Onsager's bound for 32 ions in an anisotropic harmonic trap

32 classical point ions move in three dimensions: 12 of kind A (charge q = 1), 12 of kind B (charge q = 4) and 8 of kind C (charge q = 6). A pair at distance r has the energy qq′/r, and the trap gives each particle q(x² + y² + 4z²)/2. Enclose the lowest energy E₀.

Bounds are rounded outwards (lower ones down, upper ones up), and the balanced spring constants down. Gaps come from the printed bounds.

Onsager's idea is to smear each charge over a ball of radius a. By Newton's theorem that can only lower the repulsions, and it adds the self-energy 3q²/(5a). The result is a charged fluid, whose energy is convex in its density, so it can't lie below the fluid's equilibrium.

The fluid. A uniform ellipsoid with charge Q = 108 cancels the trap if its semi-axes have the product 3Q/6 = 54 and its depolarizing factors are 1/6, 1/6 and 2/3. The semi-axes X, Y, Z = 5.68803, 5.68803, 1.66906 balance spring constants of 0.99999, 0.99999, 3.99998, just below the true ones, which keeps the bound valid. Its energy is 0.9Q² R_F(X², Y², Z²) = 10497.6 × 0.234105 ≈ 2457.54, with Carlson's elliptic integral.

Smearing also raises a particle's trap energy by (3/5)qa². The two costs are least at a³ = (1/2)q, when the ball has the fluid's density, and then total 0.9q²/a. The table uses the unrounded a.
kind | a | cost each | cost in all
A | 0.7937 | 1.13393 | 13.61
B | 1.2599 | 11.42929 | 137.15
C | 1.4422 | 22.46491 | 179.72
Subtracting 330.48 gives E₀ ≥ 2127.06.

The best of 300 numerical descents gives 2127.06 ≤ E₀ ≤ 2132.44. Smearing adds 36.72 to each of its second moments Σqx², which the table compares with the fluid's.
axis | fluid's edge | farthest particle | fluid's moment | crystal's | smeared crystal's
x | 5.69 | 4.48 | 698.8 | 655.2 | 691.9
y | 5.69 | 4.96 | 698.8 | 655.7 | 692.4
z | 1.67 | 1.13 | 60.17 | 27.66 | 64.38

Overlapping balls account for 10.2% of the gap (uncertified, from unrounded values): 6 AA pairs within 1.59, the closest at 1.29 (0.1%); 20 AB pairs within 2.05, the closest at 1.56 (0.8%); 15 AC pairs within 2.24, the closest at 1.71 (1.3%); 16 BB pairs within 2.52, the closest at 2.07 (1.9%); 19 BC pairs within 2.70, the closest at 2.21 (3.5%) and 9 CC pairs within 2.88, the closest at 2.38 (2.6%). The rest is the smeared crystal's energy above the fluid's. Relative to the correlation energy, 325.1, by which the crystal undercuts the 2457.54 of the fluid, the gap is 1.7%. Other shapes, each at its best size, do no better:
smearing | lower bound | gap
hollow spheres | 2110.5 | 6.7%
Gaussian clouds | 2115.8 | 5.1%
balls of one radius, 1.316 | 2121.0 | 3.5%

By the virial theorem the trap holds a third of E₀, so in any ground state its energy is between 709.02 and 710.82.